The first gap of the optical superlattice 10 cos 2x − 12 cos 8x − 6 cos 10x

An atom on the infinite line has H = −d²/dx² + V with V = 10 cos 2x − 12 cos 8x − 6 cos 10x, of period π, in recoil units. Bound the gap between bands 1 and 2.

Bounds are rounded outwards (lower ones down, upper ones up). Percentages, and bounds on the gap for this V, come from the printed numbers.

V is even, so by Floquet theory gap n lies between the levels aₙ and bₙ that grow out of cos nx and sin nx. Here they are a₁ and b₁, of antiperiod π. Subdividing the period proves V ≥ v = −16.1, against −28 from the amplitudes alone.

a₁ is the lowest level among cos x, cos 3x, cos 5x, …, where
V cos x = 5 cos x + 5 cos 3x − 6 cos 7x − 9 cos 9x − 3 cos 11x
V cos 3x = 5 cos x − cos 5x − 3 cos 7x − 6 cos 11x − 3 cos 13x
V cos 5x = −cos 3x − 3 cos 5x + 5 cos 7x − 6 cos 13x − 3 cos 15x
V cos 7x = −6 cos x − 3 cos 3x + 5 cos 5x + 5 cos 9x − 6 cos 15x − 3 cos 17x
Twice the mean of f(H − E)g, for f and g up to cos 7x, is the matrix

  [6 − E, 5, 0, −6]
  [5, 9 − E, −1, −3]
  [0, −1, 22 − E, 5]
  [−6, −3, 5, 49 − E]

At E = 2.03 its pivots in Gaussian elimination (exact in sign) are 3.97, 0.673, 18.5 and −0.459. As one is negative, min–max gives a₁ < 2.03. On the omitted waves H − E ≥ q² + v − E, where q ≥ 9 is the wave number. So the Schur complement is at least the matrix minus Σ uuᵀ/(q² + v − E), with u each wave's column of couplings. For the lower bound take E = 1.19:

omitted | u | denominator
cos 9x | (−9, 0, 0, 5) | 81 − 16.1 − 1.19 = 63.71
cos 11x | (−3, −6, 0, 0) | 121 − 16.1 − 1.19 = 103.71
cos 13x | (0, −3, −6, 0) | 169 − 16.1 − 1.19 = 151.71
cos 15x | (0, 0, −3, −6) | 225 − 16.1 − 1.19 = 207.71
cos 17x | (0, 0, 0, −3) | 289 − 16.1 − 1.19 = 271.71

The entries that change are
(1, 1): 4.81 − 81/63.71 − 9/103.71 ≈ 3.4518
(1, 2): 5 − 18/103.71 ≈ 4.8264
(1, 4): −6 + 45/63.71 ≈ −5.2937
(2, 2): 7.81 − 36/103.71 − 9/151.71 ≈ 7.4036
(2, 3): −1 − 18/151.71 ≈ −1.1186
(3, 3): 20.81 − 36/151.71 − 9/207.71 ≈ 20.5294
(3, 4): 5 − 18/207.71 ≈ 4.9133
(4, 4): 47.81 − 25/63.71 − 36/207.71 − 9/271.71 ≈ 47.2112

The pivots become 3.45, 0.655, 18.6 and 1.22. As none is negative, a₁ ≥ 1.19.

b₁ is the lowest level among sin x, sin 3x, sin 5x, …, where
V sin x = −5 sin x + 5 sin 3x + 6 sin 7x − 3 sin 9x − 3 sin 11x
V sin 3x = 5 sin x + 11 sin 5x + 3 sin 7x − 6 sin 11x − 3 sin 13x
V sin 5x = 11 sin 3x + 3 sin 5x + 5 sin 7x − 6 sin 13x − 3 sin 15x
V sin 7x = 6 sin x + 3 sin 3x + 5 sin 5x + 5 sin 9x − 6 sin 15x − 3 sin 17x
Up to sin 7x the matrix is

  [−4 − E, 5, 0, 6]
  [5, 9 − E, 11, 3]
  [0, 11, 28 − E, 5]
  [6, 3, 5, 49 − E]

At E = −6.6 its pivots are 2.60, 5.98, 14.4 and −0.206. As one is negative, b₁ < −6.6. For the lower bound take E = −6.76:

omitted | u | denominator
sin 9x | (−3, 0, 0, 5) | 81 − 16.1 + 6.76 = 71.66
sin 11x | (−3, −6, 0, 0) | 121 − 16.1 + 6.76 = 111.66
sin 13x | (0, −3, −6, 0) | 169 − 16.1 + 6.76 = 159.66
sin 15x | (0, 0, −3, −6) | 225 − 16.1 + 6.76 = 215.66
sin 17x | (0, 0, 0, −3) | 289 − 16.1 + 6.76 = 279.66

The entries that change are
(1, 1): 2.76 − 9/71.66 − 9/111.66 ≈ 2.5538
(1, 2): 5 − 18/111.66 ≈ 4.8388
(1, 4): 6 + 15/71.66 ≈ 6.2093
(2, 2): 15.76 − 36/111.66 − 9/159.66 ≈ 15.3812
(2, 3): 11 − 18/159.66 ≈ 10.8873
(3, 3): 34.76 − 36/159.66 − 9/215.66 ≈ 34.4928
(3, 4): 5 − 18/215.66 ≈ 4.9165
(4, 4): 55.76 − 25/71.66 − 36/215.66 − 9/279.66 ≈ 55.2120

The pivots become 2.55, 6.21, 15.4 and 1.08. As none is negative, b₁ ≥ −6.76.

So 7.79 ≤ a₁ − b₁ ≤ 8.79. With other numbers of waves in each sector:

waves | b₁ | a₁ | uncertainty/gap | time
1 | [−11.2, −3.9] | [−10, 7] | 301% | 3 ms
2 | [−7.5, −5.7] | [0.9, 2.3] | 40% | 3 ms
3 | [−6.90, −6.15] | [0.9, 2.3] | 27% | 2 ms
4 | [−6.76, −6.60] | [1.19, 2.03] | 12% | 2 ms
5 | [−6.7216, −6.7193] | [1.349, 1.388] | 0.51% | 3 ms
6 | [−6.72146, −6.72053] | [1.352, 1.378] | 0.33% | 3 ms
7 | [−6.72138, −6.72117] | [1.3545, 1.3573] | 0.037% | 3 ms
8 | [−6.721360, −6.721299] | [1.3545, 1.3568] | 0.029% | 3 ms
9 | [−6.721360, −6.721311] | [1.35472, 1.35487] | 0.0025% | 2 ms
10 | [−6.72135711, −6.72135685] | [1.354724, 1.354749] | 0.00031% | 3 ms

The gap therefore lies in [8.07608085, 8.07610611]. Against a₁ ≈ 1.355, the upper bound from four waves, 2.028, is 0.673 too high and the lower one, 1.195, is 0.160 too low. Using the smallest denominator throughout would leave it 0.196 too low. Aronszajn's projection of V − v on the same waves leaves it 0.104 too low.

A band's Wannier function is centred on x = 0 if its two edges have the same parity, and on π/2 otherwise (Kohn, Zak). Certified with up to 24 waves, and rounded outwards:

band | bottom | top | centre
1 | a₀ ≥ −6.7302 | b₁ ≤ −6.7213 | π/2
2 | a₁ ≥ 1.3547 | b₂ ≤ 1.7359 | π/2
3 | a₂ ≥ 4.4657 | b₃ ≤ 5.4561 | π/2

Changing one amplitude:

amplitude of cos 10x | a₁ − b₁
6 | [9.32, 9.33]
0 | [8.72, 8.73]
−3 | [8.40, 8.41]
−6 | [8.07, 8.08]
−12 | [7.39, 7.40]
−18 | [6.70, 6.71]